Do 6dσ and 6gσ cross in ClH¹⁷⁺?

An electron in ℝ³ has H = −½Δ − 17/r_A − 1/r_B in atomic units, with A and B fixed R apart. In ξ = (r_A+r_B)/R and η = (r_B−r_A)/R, the level 6dσ has axial angular momentum m = 0, 3 nodes in ξ and 2 nodes in η, and 6gσ has m = 0, one node in ξ and 4 nodes in η (the names are those of the united atom). Are their energies E(R) ever equal?

Bounds are rounded outwards (lower ones down, upper ones up). The column "apart by at least" and the percentage come from the printed bounds.

6dσ starts from charge 18's 6d as −9/2 − (17/35)R². 4sσ, 5pσ and 6dσ never cross, so at large R they end at −289/32 (n = 4 on A), −289/50 (n = 5 on A) and −289/72 (n = 6 on A), 6dσ with parabolic numbers n₁ = 3, n₂ = 2. There it is about −289/72 − 1/R + 9/(17R²).
6gσ starts from charge 18's 6g as −9/2 − 0.07359R². 2sσ, 3pσ, 4dσ, 5fσ and 6gσ never cross, so at large R they end at −289/8 (n = 2 on A), −289/18 (n = 3 on A), −289/32 (n = 4 on A), −289/50 (n = 5 on A) and −289/72 (n = 6 on A), 6gσ with parabolic numbers n₁ = 1, n₂ = 4. There it is about −289/72 − 1/R − 27/(17R²).
These series put 6dσ lower at small R and 6gσ lower at large R.

With E = −2p²/R², 2r_Ar_B(H−E) is the sum of X = −∂(ξ²−1)∂ + p²(ξ²−1) − 18Rξ on ξ > 1 and Y = −∂(1−η²)∂ + p²(1−η²) − 16Rη on |η| < 1. 6dσ pairs X's fourth eigenvalue α with Y's third β, and 6gσ the second with the fifth. As α + β grows with p and vanishes at the level, a level is above a trial energy exactly when its α + β > 0 there. On Laguerre and Legendre series, X and Y are diagonal plus a sum of squares. Dropping the squares beyond a cut gives exact floors under α and β, and zeroing the coefficients beyond it gives ceilings.
At R = 0.5 and p = 0.755, 6dσ has α ≤ −7.79 and β ≤ 7.74, so α + β ≤ −0.05; 6gσ has α ≥ −20.47 and β ≥ 20.69, so α + β ≥ 0.22. So 6dσ < −2(0.755/0.5)² < 6gσ.
At R = 0.9 and p = 1.355, 6dσ has α ≥ −9.23 and β ≥ 9.45, so α + β ≥ 0.22; 6gσ has α ≤ −22.5 and β ≤ 22.3, so α + β ≤ −0.2. So 6gσ < −2(1.355/0.9)² < 6dσ.
Hence they cross between 0.5 and 0.9. At 0.9, cuts at N Laguerre and L Legendre terms give:
N | L | 6gσ | 6dσ | apart by at least | time
5 | 6 | [−4.96, −4.42] | [−5.28, −4.39] | overlap | 6 ms
6 | 8 | [−4.59, −4.57] | [−4.65, −4.48] | overlap | 6 ms
7 | 8 | [−4.5858, −4.5759] | [−4.4899, −4.4895] | 0.086 | 6 ms

Bisecting [0.5, 0.9], with cuts that enclose each level to 1/30 of their difference before rounding:
R | 6dσ | 6gσ | lower | N, L (each the larger of the two levels')
0.7 | [−4.5402, −4.5401] | [−4.5415, −4.5414] | 6gσ | 8, 10
0.6 | [−4.566, −4.565] | [−4.530, −4.529] | 6dσ | 9, 8
0.65 | [−4.554, −4.553] | [−4.536, −4.534] | 6dσ | 8, 9
0.68 | [−4.5455, −4.5453] | [−4.5389, −4.5387] | 6dσ | 8, 9
0.69 | [−4.5428, −4.5427] | [−4.5402, −4.5401] | 6dσ | 8, 9
0.695 | [−4.54144, −4.54143] | [−4.54080, −4.54079] | 6dσ | 8, 10
0.698 | [−4.54065, −4.54064] | [−4.54121, −4.54120] | 6gσ | 8, 10
0.696 | [−4.54118, −4.54117] | [−4.54094, −4.54093] | 6dσ | 8, 10
A crossing lies in [0.696, 0.698], a range of 0.29%. The product RE falls as R grows, by the virial theorem, so the energy there is between 0.698×(−4.5407)/0.696 ≥ −4.554 and 0.696×(−4.5411)/0.698 ≤ −4.528, using long cuts for 6dσ's floor at 0.698 and its ceiling at 0.696.

There, uncertified, 6dσ has kinetic energy 4.36, ⟨ξ⟩ = 3.02 and ⟨η⟩ = −0.16 in its eigenfunctions of X and Y, and 6gσ has 4.64, 4.18 and −0.15, so the slopes differ by 0.28/0.696 ≈ 0.40. Both have m = 0, yet the non-crossing rule fails, because α is a further conserved quantity: about −8.72 for 6dσ and −21.4 for 6gσ.

Since RE falls, on a stretch [x, y] the difference 6dσ − 6gσ is at least (y × 6dσ's floor at y − x × 6gσ's ceiling at x)/y:
on [1.85, 2], (1.85×4.77 − 2×4.34)/2 ≥ 0.0722;
on [1.72, 1.85], (1.72×4.78 − 1.85×4.36)/1.85 ≥ 0.0841;
on [1.6, 1.72], (1.6×4.77 − 1.72×4.37)/1.72 ≥ 0.0672;
on [1.5, 1.6], (1.5×4.75 − 1.6×4.38)/1.6 ≥ 0.0731;
on [1.414, 1.5], (1.414×4.73 − 1.5×4.39)/1.5 ≥ 0.0688;
on [1.341, 1.414], (1.341×4.71 − 1.414×4.41)/1.414 ≥ 0.0568;
on [1.279, 1.341], (1.279×4.69 − 1.341×4.42)/1.341 ≥ 0.0531;
on [0.9, 0.906], (0.9×4.576 − 0.906×4.489)/0.906 ≥ 0.0566.
With 13 more such stretches, not shown, that excludes a crossing from 0.9 to 2.